Lower bounds from spin-reflection positivity for a 12-site piece of the triangular lattice in the attractive Hubbard model

The sites, with one orbital each, lie on a triangular grid:

   1   2
 3   4   5   6   7
       8       9  10
        11  12

The 18 nearest-neighbour bonds are 1–2, 3–4–5–6–7, 9–10, 11–12, 1–3, 1–4, 2–4, 2–5, 4–8, 5–8, 6–9, 7–9, 7–10, 8–11 and 9–12. The Hamiltonian is H = −t Σ hᵢⱼ + U Σ nᵢ↑nᵢ↓, where hᵢⱼ = Σσ (c†ᵢσ cⱼσ + h.c.) hops along a bond. Here t = −1 and U = −8, so energies are in units of |t|.

E(N) is the lowest energy of this finite lattice model with N electrons. We certify E(6) and its even neighbours.

Bounds are rounded outwards (lower ones down, upper ones up), unless marked ≈. Differences and percentages come from the printed numbers, and errors marked < are rounded up.

Every multiplet of 6 electrons has a state with three of each spin. Its amplitudes form a 220×220 matrix W, indexed by the up and down occupations a and b. H acts as L(W) = TW + WT + D∘W, where T is the one-body operator for three spinless fermions, ∘ multiplies entries and D(a, b) = −8a·b. So D is minus a Gram matrix.

Replacing a Hermitian W by |W| can't raise that term and changes no other, so some lowest state has W₀ ⪰ 0 (Lieb). If W ≻ 0 and L(W) ⪰ eW, then E(6) tr(W₀W) = tr(W₀L(W)) ≥ e tr(W₀W). This matrix form of Barta's bound needs only 220×220 factorizations for 48,400 amplitudes. The one-electron levels are −2.236, −1.806, −1.646, −1.275, −1.152, −0.612, 0, 0.197, 1.041, 1.443, 2.694 and 3.352. W = 1 has L(W) = 2T − 24, so the lowest three give e ≈ 2×(−5.688) − 24 = −35.376. The best determinant found gives −26.61146 and a converged Lanczos vector −27.48784. Errors below are measured from the latter, as shares of the correlation energy between the two, 0.87638.

The matrix exp(−βT) is a number-projected BCS state, and multiplying its entries by exp(−gD), a Gutzwiller factor, keeps it positive. With tr W² = 1 and δ = 10⁻⁷ added to the diagonal, the largest e and the Rayleigh quotient bracket E(6) (a dash is below −100):

β | g = 0 | g = 0.05 | g = 0.1 | g = 0.2 | g = 0.3
0.1 | [−31.6, −26.1] | [−32.7, −25.6] | [−33.5, −25.1] | [−34.5, −24.5] | [−35.0, −24.2]
0.2 | [−29.0, −27.00] | [−30.6, −26.57] | [−31.9, −25.9] | [−33.7, −25.0] | [−34.6, −24.4]
0.3 | [−45, −26.93] | [−28.9, −27.03] | [−30.5, −26.54] | [−32.9, −25.3] | [−34.2, −24.6]
0.5 | [–, −25.7] | [−35.3, −27.07] | [−28.7, −27.10] | [−31.6, −25.9] | [−33.5, −24.9]
1 | [–, −22.9] | [−52, −25.8] | [−32.3, −27.06] | [−30.1, −26.53] | [−32.4, −25.3]
2 | [–, −20.5] | [−63, −23.9] | [−40, −26.0] | [−32.0, −26.63] | [−32.1, −25.5]

The best lower bound here, at β = 0.5 and g = 0.1, errs by 138%, and the best upper bound, at the same point, by 44%. Lanczos vectors grown from W = 1 needn't be positive, so δ is tuned for their lower bounds.

steps | least eigenvalue of W | δ | E(6) ≥ | error | E(6) ≤ | error
4 | 0.002 | 0.03 | −29.04 | 177% | −27.108 | 43%
8 | −0.01 | 0.03 | −29.28 | 204% | −27.366 | 14%
12 | −0.006 | 0.03 | −30.95 | 395% | −27.443 | 5.1%
16 | −0.002 | 0.01 | −30.59 | 354% | −27.475 | 1.5%
24 | 3×10⁻⁴ | 0.001 | −28.14 | 74% | −27.48733 | 0.058%
32 | 5×10⁻⁴ | 10⁻⁴ | −27.66 | 20% | −27.48780 | 0.0046%
48 | 4×10⁻⁴ | 3×10⁻⁵ | −27.535 | 5.4% | −27.48784 | <0.002%

After 143 Lanczos steps, W's eigenvalues begin 0.527, 0.266, 0.249, 0.224 and 0.211. With δ = 10⁻⁹ it proves −27.48785 ≤ E(6) ≤ −27.48784, in 0.3 s. Other sectors go the same way.

N | size of W | free electrons | E(N) ≥ | E(N) ≤ | E(N) − E(N − 2)
2 | 12 | −4.472 | −9.3216 | −9.3215 | –
4 | 66 | −8.084 | −18.4812 | −18.4811 | [−9.1597, −9.1595]
6 | 220 | −11.376 | −27.4879 | −27.4878 | [−9.0068, −9.0066]
8 | 495 | −13.926 | −36.2637 | −36.2636 | [−8.7759, −8.7757]
10 | 792 | −16.230 | −44.9158 | −44.9157 | [−8.6522, −8.6520]

So at N = 6 the next pair costs 0.2307 to 0.2311 more than the last, against 0.742 for free electrons.